Casimir bounds for a Heisenberg magnet in a field on an infinite decorated chain of four sites per cell

Site i has spin sᵢ and spin vector Sᵢ (ħ = 1). H is the sum of h over all shifts of the site numbers by multiples of 4. Enclose the ground-state energy per cell, e₀, for
  h = 5S₁·S₄ + 2S₂·S₃ + 2S₂·S₄ + 2S₃·S₅ + 2S₄·S₅ + 5S₄·S₆ + 2S₄·S₈ − 7(S₁ᶻ + S₂ᶻ + S₃ᶻ + S₄ᶻ), with all spins 1/2

Giving each term its own lowest eigenvalue, e₀ ≥ −29. Larger blocks can do better, and the addition of angular momenta solves some of them. Translates of a term count as the same term.

If the spins of two groups of sites add up to p ≥ q, the scalar product of their spin vectors is at least −q(p + 1). Two groups of sites whose spins add up to p and q have, at total spin S, a scalar product of at least [S(S+1) − p(p+1) − q(q+1)]/2. When a block's field μ equals one of its allowed values of S, S(S+1)/2 − μS is least there. Allowing single bonds to take shares of the field, write h as the sum of the left sides in
  3(−S₂ᶻ) ≥ −3/2
  3(−S₃ᶻ) ≥ −3/2
  2[S₅·S₃ − (S₃ + S₅)ᶻ] ≥ 2[(2 − 2·(3/4))/2 − 1] = −3/2
  2S₅·S₄ ≥ −2·(1/2)·(3/2) = −3/2
  5[S₁·S₄ − (S₁ + S₄)ᶻ] ≥ 5[(2 − 2·(3/4))/2 − 1] = −15/4
  5S₆·S₄ ≥ −5·(1/2)·(3/2) = −15/4
  2[S₂·S₃ − (S₂ + S₃)ᶻ] ≥ −3/2
  2[S₂·S₄ − (S₂ + S₄)ᶻ] ≥ −3/2
  2S₈·S₄ ≥ −3/2
The shared terms add up: −3 − 2 − 2 = −7 for S₂ᶻ, S₃ᶻ; −2 − 5 = −7 for S₁ᶻ; −5 − 2 = −7 for S₄ᶻ. So e₀ ≥ −18.

Allowing stars (a site with some of its neighbours), write h as the sum of the left sides in
  3(−S₃ᶻ) ≥ −3/2
  2[S₅·S₃ − (S₃ + S₅)ᶻ] ≥ −3/2
  (1/2)[S₅·S₄ − (S₄ + S₅)ᶻ] ≥ (1/2)[(2 − 2·(3/4))/2 − 1] = −3/8
  (3/2)[S₁·S₄ − (S₁ + S₄)ᶻ] ≥ (3/2)[(2 − 2·(3/4))/2 − 1] = −9/8
  (3/2)[S₆·S₄ − (S₄ + S₆)ᶻ] ≥ −9/8
  2[S₂·S₃ − (S₂ + S₃)ᶻ] ≥ −3/2
  (1/2)[S₂·S₄ − (S₂ + S₄)ᶻ] ≥ −3/8
  2[S₄·(S₁ + S₆) − (3/2)(S₁ + S₄ + S₆)ᶻ] ≥ 2[(15/4 − 3/4 − 2)/2 − 9/4] = −7/2
  (1/2)S₄·(S₁ + S₂ + S₅ + S₆) ≥ −(1/2)·(1/2)·3 = −3/4
  S₈·(S₄ + S₅ + S₆ + S₉ + S₁₀ + S₁₂) ≥ −(1/2)·4 = −2
Here −3 − 2 − 2 = −7 for S₃ᶻ; −2 − 1/2 − 3/2 − 2·(3/2) = −7 for S₁ᶻ; 1/2 + 1/2 + 1 = 2 for S₄·S₅, S₂·S₄; −1/2 − 3/2 − 3/2 − 1/2 − 2·(3/2) = −7 for S₄ᶻ; 3/2 + 2 + 1/2 + 1 = 5 for S₁·S₄, S₄·S₆; −3/2 − 2 − 1/2 − 2·(3/2) = −7 for S₂ᶻ; 1·2 = 2 for S₄·S₈. So e₀ ≥ −55/4 = −13.75.

Over all pairs of a group with total spin S, Σ Sᵢ·Sⱼ = [S(S+1) − Σ sᵢ(sᵢ+1)]/2. Allowing fully connected groups, write h as the sum of the left sides in
  3(−S₃ᶻ) ≥ −3/2
  2[S₅·S₃ − (S₃ + S₅)ᶻ] ≥ −3/2
  2[S₁·S₄ − (S₁ + S₄)ᶻ] ≥ −3/2
  (3/2)[S₆·S₄ − (S₄ + S₆)ᶻ] ≥ −9/8
  2[S₂·S₃ − (S₂ + S₃)ᶻ] ≥ −3/2
  (1/2)[S₂·S₄ − (S₂ + S₄)ᶻ] ≥ −3/8
  (3/2)[S₄·(S₁ + S₆) − (3/2)(S₁ + S₄ + S₆)ᶻ] ≥ (3/2)[(15/4 − 3/4 − 2)/2 − 9/4] = −21/8
  (1/2)[S₄·(S₅ + S₆) − (3/2)(S₄ + S₅ + S₆)ᶻ] ≥ (1/2)[(15/4 − 3/4 − 2)/2 − 9/4] = −7/8
  (1/2)S₄·(S₁ + S₂ + S₅ + S₆) ≥ −3/4
  S₄·S₅ + S₄·S₈ + S₅·S₈ ≥ (3/4 − 3·(3/4))/2 = −3/4
  S₄·S₆ + S₄·S₈ + S₆·S₈ ≥ −3/4
Here −3 − 2 − 2 = −7 for S₃ᶻ; −2 − 2 − (3/2)·(3/2) − (1/2)·(3/2) = −7 for S₁ᶻ; 2 + 3/2 + 1/2 + 1 = 5 for S₁·S₄; −2 − 3/2 − 1/2 − (3/2)·(3/2) − (1/2)·(3/2) = −7 for S₄ᶻ; 3/2 + 3/2 + 1/2 + 1/2 + 1 = 5 for S₄·S₆; −3/2 − 2 − 1/2 − (3/2)·(3/2) − (1/2)·(3/2) = −7 for S₂ᶻ; 1/2 + 1/2 + 1 = 2 for S₂·S₄, S₄·S₅; 1 + 1 = 2 for S₄·S₈. So e₀ ≥ −53/4 = −13.25.

Allowing bipartite blocks (two groups with every bond between them), write h as the sum of the left sides in
  3(−S₃ᶻ) ≥ −3/2
  2[S₅·S₃ − (S₃ + S₅)ᶻ] ≥ −3/2
  S₁·S₄ − (S₁ + S₄)ᶻ ≥ (2 − 2·(3/4))/2 − 1 = −3/4
  S₆·S₄ − (S₄ + S₆)ᶻ ≥ −3/4
  2[S₂·S₃ − (S₂ + S₃)ᶻ] ≥ −3/2
  2[S₄·(S₁ + S₆) − (3/2)(S₁ + S₄ + S₆)ᶻ] ≥ −7/2
  S₄·S₅ + S₄·S₈ + S₅·S₈ ≥ −3/4
  S₄·S₆ + S₄·S₈ + S₆·S₈ ≥ −3/4
  (S₅ + S₆)·(S₄ + S₈) − (S₄ + S₅ + S₆ + S₈)ᶻ ≥ (2 − 2·2)/2 − 1 = −2
Here −3 − 2 − 2 = −7 for S₃ᶻ; −2 − 1 − 2·(3/2) − 1 = −7 for S₁ᶻ; 1 + 2 + 1 + 1 = 5 for S₁·S₄, S₄·S₆; −1 − 1 − 2·(3/2) − 1·2 = −7 for S₄ᶻ; −1 − 2 − 2·(3/2) − 1 = −7 for S₂ᶻ; 1 + 1 = 2 for S₄·S₅, S₄·S₈, S₂·S₄. So e₀ ≥ −13.

For an upper bound, take the state, repeated every four sites, with
  S₁ + S₆ (spin 1) and S₄ coupled to spin 1/2 up, with scalar product −1 and ⟨S₁ᶻ⟩ = ⟨S₆ᶻ⟩ = 1/3, ⟨S₄ᶻ⟩ = −1/6
  S₃ᶻ = 1/2
In a group of sites at its largest spin p, Sᵢ acts as sᵢ/p times the group's spin, and an inner bond gives sᵢsⱼ. The moments follow from a rule: if spins p and q are coupled to total spin S with Sᶻ = S, the first has the mean z component [S(S+1) + p(p+1) − q(q+1)]/(2S + 2). A bond between separate factors of the state gives ⟨Sᵢᶻ⟩⟨Sⱼᶻ⟩. This gives ⟨h⟩ = 5·(−1/2) + 2·(1/3)·(1/2) + 2·(1/3)·(−1/6) + 2·(1/2)·(1/3) + 2·(−1/6)·(1/3) + 5·(−1/2) + 2·(−1/6)·(−1/6) − 7 = −23/2 = −11.5.

Hence −13 ≤ e₀ ≤ −11.5, a gap of 13% of the trial energy's depth below the spectrum's mean (at 0). A ring of 12 sites gives −11.671 (uncertified).